Weighted cluster bounds for the Kondo lattice model on a chain with triangles and two sites per cell at n = 1

Spin-½ electrons move on an infinite one-dimensional lattice with sites A and B in each cell. Each site i also has a localized spin ½, labelled i′. Each cell's bonds, with the far end's cell offset in brackets, are of three types:
  α: A–B
  β: A–B(1), B–A(1)
  γ: B–B(1)
Coordination numbers are 3 for A, and 5 for B.

  H = −Σ_bonds t T_ij + Σ_sites J_K S_i·S_i′,

with T_ij = Σ_σ (c†_iσ c_jσ + h.c.), n_i = n_i↑ + n_i↓ and S_i the spin at i. Here t = 1 and J_K = −2. There is n = 1 electron per site, and e is the ground-state energy per site. How well do clusters of 2 to 5 sites, and stars, bound e from below?

Bounds are rounded outwards (lower ones down, upper ones up), and levels are rounded down unless marked “about”. Unless stated otherwise, gaps and percentages come from the printed numbers.

Single bonds. Sharing each site's terms equally among its bonds writes H as a sum of two-site operators h.
  α, 1 per cell (1 = A, 2 = B): h = −T_12 − (2/3) S_1·S_1′ − 0.4 S_2·S_2′. With N = 0 to 4 electrons the lowest levels are 0, −2/15 − (1/30)√901 ≥ −1.1339, −2.0419, −2/15 − (1/30)√901 ≥ −1.1339 and 0.
  β, 2 per cell (1 = A, 2 = B): the same h as α.
  γ, 1 per cell (1 = B, 2 = B): h = −T_12 − 0.4(S_1·S_1′ + S_2·S_2′). The levels are 0, −1.1, −2.0249, −1.1 and 0.
The minima add, so e ≥ [−2.0419 + 2 × (−2.0419) − 2.0249]/2 = −4.0753.

Stars. Give each site its own terms and half of each of its bonds. Its neighbours then enter through a single orbital 2, with hopping ½√(Σt²).
  A: Σt² = 3 × 1², so h = −√0.75 T_12 − 2 S_1·S_1′, with lowest levels 0, −0.25 − 0.25√13 ≥ −1.1514, −1.8678, −0.25 − 0.25√13 ≥ −1.1514 and 0 for N = 0 to 4.
  B: Σt² = 5 × 1², so h = −√1.25 T_12 − 2 S_1·S_1′, with lowest levels 0, −0.25 − 0.25√21 ≥ −1.3957, −0.75 − 0.25√41 ≥ −2.3508, −0.25 − 0.25√21 ≥ −1.3957 and 0 for N = 0 to 4.
So e ≥ [−1.8678 − 2.3508]/2 = −2.1093.

Upper bounds come from trial states. Uncorrelated sites, filled at random so as to minimize just the on-site terms, have energy −0.5. A Fermi sea among frozen local spins (hardly any net spin) gives e ≤ −1.7063. Matrix-product states of bond dimension 16, 40 and 100 give e ≤ −1.6782, −1.7247 and −1.7407. A gap is the distance from a lower bound to −1.7407, relative to the energy −0.5 + 1.7407 = 1.2407 gained over the uncorrelated sites.

Anderson's clusters. Averaging a ground state over the lattice's symmetries keeps its energy and gives equivalent terms equal means. So if a cluster operator h has the same total coefficient, for each type of term, as one cell of H − μ Σ n_i, then 2e − 2μ = ⟨h⟩, which is at least the lowest level λ of h over all sectors of particle number and Sᶻ. Each bound has its own best μ, and a cluster's means refer to a mixture of the lowest states of h with the right density. The table gives the lower bound on e when each total is shared equally, and when the shares are optimized. Sites are named by position, so B1 is site B of cell 1.
row | sites | shape | bonds | largest sector | equal weights | optimized | gap | seconds
(a) | A0 B0 B1 | triangle | 1α 1β 1γ | 56 | −2.5402 | −2.4233 | 55% | 0.1
(b) | A0 B0 A1 B1 | two triangles | 2α 2β 1γ | 346 | −2.3959 | −2.3959 | 53% | 0.1
(c) | B0 A1 B1 B2 | two triangles | 1α 2β 2γ | 346 | −2.1693 | −2.0462 | 25% | 0.4
(d) | A0 B0 A1 B1 B2 | three triangles | 2α 3β 2γ | 2252 | −2.0831 | −1.9968 | 21% | 5
Optimized, (c) with 4 sites beats every equal-weight row.

Number the sites as listed, from 1. Row (a) has bonds α 12, β 13, γ 23. Its optimized weights, at μ = 1.88, round to
  h = −T_12 − 2 T_13 − T_23 − 2 S_1·S_1′ − 2 S_3·S_3′ − 1.88 n_1 − 0.44 n_2 − 1.44 n_3.
With 0, 1, 2, … electrons the lowest levels are about 0.00, −4.65, −8.607, −8.610, −8.54, −8.38, −7.52. The proved minimum gives e ≥ [−8.6102 + 1.88 × 2]/2 = −2.4251. A separate certificate, not shown, has less rounded coefficients, and its own minimum over all particle numbers gives −2.4233.

Row (c) has bonds α 23, β 12 24, γ 13 34. In its certificate, at μ = 0.77, h is the sum over rows of the coefficient times the average of the operators.
operators | equal share | mean at equal shares (uncertified) | optimized coefficient, rounded
S_i·S_i′ on B, total −2:
  S_1·S_1′, S_4·S_4′ | 2/3 | 0.10 | −1.46
  S_3·S_3′ | 1/3 | 0.05 | −0.54
n_i on B, total −0.77:
  n_1, n_4 | 2/3 | 1.28 | −0.17
  n_3 | 1/3 | 0.45 | −0.6
The terms that leave no choice add −T_23 − 2(T_12 + T_24)/2 − (T_13 + T_34)/2 − 2 S_2·S_2′ − 0.77 n_2.
The levels are about 0.00, −2.95, −5.38, −5.634, −5.635, −5.608, −5.33, −4.43, −3.08. The proved minimum gives e ≥ [−5.6350 + 0.77 × 2]/2 = −2.0475. A separate certificate with less rounded coefficients gives −2.0462. Equal weights let ⟨n_1⟩ exceed ⟨n_3⟩ by 0.83, and the optimum brings both to about 0.99.

Reweighting (c) gains 0.1231, or 29% of its gap at equal weights. By the unrounded bounds of separate runs, reweighting only n_i gives over 99% of that gain and only S_i·S_i′ gives 7%.

The gap 0.3055 of (c) splits among the terms of H by the difference of their uncertified means:
term | coefficient per site | mean in the bound | in the best trial state | part of the gap
T_ij on α bonds | −0.5 | 0.989 | 0.765 | 0.112
T_ij on β bonds | −1 | 1.063 | 0.846 | 0.217
T_ij on γ bonds | −0.5 | 0.529 | 0.671 | −0.071
S_i·S_i′ on A | −1 | 0.092 | 0.101 | −0.009
S_i·S_i′ on B | −1 | 0.132 | 0.075 | 0.057

Result: −1.9968 ≤ e ≤ −1.7407, a gap of 21%. The lower bound comes from row (d), by a separate certificate that is not shown. The best mean-field energy found, −1.7063, is too high by 0.0344 to 0.2905.